Choosing moments to bound the energy of a C₁₂H₈ hydrocarbon with three pentagons in the Hubbard model

The molecule is C₁₂H₈, with the SMILES C=C1C(=C)C2=C3C(=CC=C13)C=C2. Its 12 carbons, numbered in that order, have one π orbital each, and the 14 bonds are 1–2–3–4, 5–6–7–8–9–10, 11–12, 2–10, 3–5, 5–12, 6–10 and 7–11. The Hamiltonian is H = −Σ tᵢⱼhᵢⱼ + U Σ nᵢ↑nᵢ↓, where hᵢⱼ = Σσ (c†ᵢσ cⱼσ + h.c.) hops along a bond. The hopping tᵢⱼ is 1.1 on 1–2 and 3–4, 0.9 on 2–3, 2–10, 3–5 and 6–7, and 1 on the other bonds, with U = 1.5.

E₀ is the lowest energy of this finite lattice model with 12 π electrons. Which of 10 families of constraints raise a lower bound on it most cheaply?

Bounds are rounded outwards (lower ones down, upper ones up), and in the table of candidates, shares between 1.5% and 2% are rounded down. Unless stated otherwise, gaps and percentages come from the printed numbers.

The Hückel levels are −2.499, −1.757, −1.563, −0.859, −0.820, −0.422, 0, 0.712, 1.225, 1.876, 2.048 and 2.058, so 12 free electrons close a shell below a gap of 0.422, at a total of −15.84. With the interaction, the best determinant found gives E₀ ≤ −11.269, and a Lanczos vector of spin 0 over 853,776 determinants gives E₀ ≤ −11.727. Their difference, 0.458, serves as the correlation energy.

A ground state makes the matrix ⟨A†B⟩ positive semidefinite for A, B in any list of operators, and has ⟨A†(Σnᵢ − 12)⟩ = 0, so the least ⟨H⟩ under these conditions is a lower bound. The first list has 1, cᵢσ, nᵢ, nᵢ↑nᵢ↓, cᵢ↑cᵢ↓, the spins Sᵢ and their adjoints. Averaging over spin rotations and the symmetry (1↔4, 2↔3, 5↔10, 8↔11, 9↔12) leaves 261 unknown moments, and the bound is −15.563. No state has the optimal moments found. They make atom 2 empty, single and double with probabilities p₀ = 0.000, p₁ = 1.000 and p₂ = 0.000, for which Cauchy–Schwarz limits √(⟨h₁₂⟩² + ⟨h₂₃⟩² + ⟨h₂,₁₀⟩²) to √(8p₁)(√p₀ + √p₂) = 0.00, yet they have √(1.711² + 0.629² + 0.771²) = 1.98.

At atom 2 the equations of motion are
  [c₂↑, H] = −1.1c₁↑ − 0.9c₃↑ − 0.9c₁₀↑ + 1.5n₂↓c₂↑,
  [n₂↓c₂↑, H] = 1.5n₂↓c₂↑ − 1.1(n₂↓c₁↑ − S⁻₂c₁↓ + c†₁↓c₂↑c₂↓) − 0.9(n₂↓c₃↑ − S⁻₂c₃↓ + c†₃↓c₂↑c₂↓) − 0.9(n₂↓c₁₀↑ − S⁻₂c₁₀↓ + c†₁₀↓c₂↑c₂↓).
They suggest some of these 10 candidates, each taken together with adjoints, spin-rotated images and i ↔ j:
- Hubbard operators: nᵢ↓cᵢ↑ on the 12 atoms
- bond hops: c†ᵢσ cⱼσ′ on the 14 bonds
- bond pairs: cᵢσ cⱼσ′ on the 14 bonds
- spin-dressed electrons: Sᶻᵢcⱼ↑ + S⁻ᵢcⱼ↓ on the 14 bonds
- pair-dressed holes: c†ⱼ↓cᵢ↑cᵢ↓ on the 14 bonds
- exchange operators: Sᵢ·Sⱼ on the 14 bonds
- spin-dressed Hubbard operators: Sᶻᵢ(nⱼ↓ − ½)cⱼ↑ + S⁻ᵢ(nⱼ↑ − ½)cⱼ↓ on the 14 bonds
- distant spin dressings: Sᶻᵢcₖ↑ + S⁻ᵢcₖ↓ on the 22 pairs i, k two bonds apart
- distant pairs: cᵢσ cₖσ′ on the 22 pairs i, k two bonds apart
- three-site density matrices: ρ ⪰ 0 on the 22 connected triples

Each round tries every candidate left. The table gives the share of the remaining gap that it closes, and in brackets the moments that it adds. Of those that close at least 2% and a third of the round's largest share, the best per added moment is kept. A row ends when its family is kept, and too large means over 3500 moments. Nothing tried in round 5 reaches 2%, so we stop there. Figures for sets whose bounds aren't printed use unrounded values.

candidate | round 1 | round 2 | round 3 | round 4 | round 5
Hubbard operators | 85% (103)
bond hops | 63% (410) | 0% (395) | 3% (361) | 0.2% (304) | too large
bond pairs | 41% (183) | 0% (168) | 0% (156) | 0% (156) | 0% (156)
spin-dressed electrons | 0% (341) | 54% (458)
pair-dressed holes | 46% (323) | 6% (448) | 4% (734) | 2% (1135) | too large
exchange operators | 0% (191) | 0% (191) | 0% (191) | 0% (161) | <0.1% (127)
spin-dressed Hubbard operators | 0% (385) | 12% (458) | 13% (690) | 14% (1168)
distant spin dressings | 0% (695) | 40% (863) | 50% (1312)
distant pairs | 1.5% (376) | 0% (354) | 2% (354) | 0% (318) | too large
three-site density matrices | 58% (821) | 7% (764) | 9% (640) | 2% (596) | too large

round | added | moments | largest block | seconds for the kept set | E₀ ≥ | gap/correlation energy
1 | Hubbard operators | 364 | 14 | 0.1 | −12.298 | 125%
2 | spin-dressed electrons | 822 | 29 | 0.6 | −11.992 | 58%
3 | distant spin dressings | 2134 | 51 | 6.9 | −11.860 | 29%
4 | spin-dressed Hubbard operators | 3302 | 66 | 19 | −11.841 | 25%

The spin-dressed electrons work together with the Hubbard operators: they raise the bound by under 0.001 in round 1, but by 0.306 in round 2. Once the Hubbard operators are in, the gain from bond hops falls from 2.435 to under 0.001. Leaving one family out of the final set multiplies its gap by 31 (Hubbard operators), 2.1 (spin-dressed electrons), 2.0 (distant spin dressings) and 1.17 (spin-dressed Hubbard operators).

Here are some uncertified moments of the optima found, beside the symmetry-averaged trial state's. Spin correlations are left out where the energy needn't fix them yet.

moment | round 1 | round 2 | round 4 | trial state
⟨n₁⟩ | 0.966 | 0.936 | 0.936 | 0.909
⟨n₂⟩ | 0.989 | 0.980 | 0.983 | 0.978
⟨n₅⟩ | 0.993 | 0.970 | 0.967 | 0.921
⟨n₆⟩ | 1.061 | 1.103 | 1.106 | 1.159
⟨n₇⟩ | 1.047 | 1.080 | 1.085 | 1.150
⟨n₁↑n₁↓⟩ | 0.124 | 0.129 | 0.136 | 0.135
⟨n₂↑n₂↓⟩ | 0.178 | 0.184 | 0.189 | 0.188
⟨n₅↑n₅↓⟩ | 0.152 | 0.165 | 0.174 | 0.168
⟨n₆↑n₆↓⟩ | 0.187 | 0.242 | 0.256 | 0.300
⟨n₇↑n₇↓⟩ | 0.184 | 0.229 | 0.244 | 0.294
⟨h₁₂⟩ | 1.594 | 1.611 | 1.614 | 1.637
⟨h₂₃⟩ | 0.664 | 0.648 | 0.644 | 0.622
⟨h₂,₁₀⟩ | 0.773 | 0.770 | 0.770 | 0.751
⟨h₅₆⟩ | 1.014 | 1.011 | 1.017 | 0.969
⟨h₅,₁₂⟩ | 1.090 | 1.097 | 1.098 | 1.144
⟨S₁·S₂⟩ | – | −0.365 | −0.356 | −0.359
⟨S₂·S₃⟩ | – | −0.073 | −0.047 | −0.047
⟨S₂·S₁₀⟩ | – | −0.109 | −0.079 | −0.069
⟨S₅·S₆⟩ | – | −0.171 | −0.155 | −0.110

The mean occupations per one-electron orbital, each rounded on its own, are:

level | round 1 | round 2 | round 4 | trial state
−2.499 | 1.987 | 1.987 | 1.980 | 1.982
−1.757 | 1.974 | 1.975 | 1.974 | 1.971
−1.563 | 1.966 | 1.976 | 1.975 | 1.971
−0.859 | 1.879 | 1.919 | 1.938 | 1.941
−0.820 | 1.886 | 1.922 | 1.931 | 1.939
−0.422 | 1.471 | 1.643 | 1.627 | 1.965
0.000 | 0.662 | 0.394 | 0.402 | 0.069
0.712 | 0.096 | 0.064 | 0.062 | 0.054
1.225 | 0.035 | 0.044 | 0.039 | 0.038
1.876 | 0.016 | 0.030 | 0.027 | 0.026
2.048 | 0.014 | 0.025 | 0.023 | 0.022
2.058 | 0.014 | 0.022 | 0.023 | 0.023

With the multipliers checked in interval arithmetic, the families kept give −11.841 ≤ E₀ ≤ −11.727. For other values of U, here is the bracket with the first list and Hubbard operators, and the share of it that one more family closes.

U | 1 | 2 | 4 | 8 | 16
E₀ ≤ | −12.990 | −10.573 | −7.347 | −4.235 | −2.207
E₀ ≥ | −13.293 | −11.423 | −8.753 | −5.726 | −3.233
bond hops | 0% | 0% | 0% | 0.3% | 0.3%
bond pairs | 0% | 0% | 0% | 0% | 0%
spin-dressed electrons | 56% | 51% | 56% | 61% | 68%
pair-dressed holes | 7% | 6% | 6% | 5% | 2%
exchange operators | 0% | 0% | 0% | 0% | 0%
spin-dressed Hubbard operators | 11% | 13% | 24% | 46% | 65%
distant spin dressings | 47% | 35% | 30% | 21% | 11%
distant pairs | 0% | 0% | 0% | 0% | 0%
three-site density matrices | 7% | 7% | 10% | 16% | 21%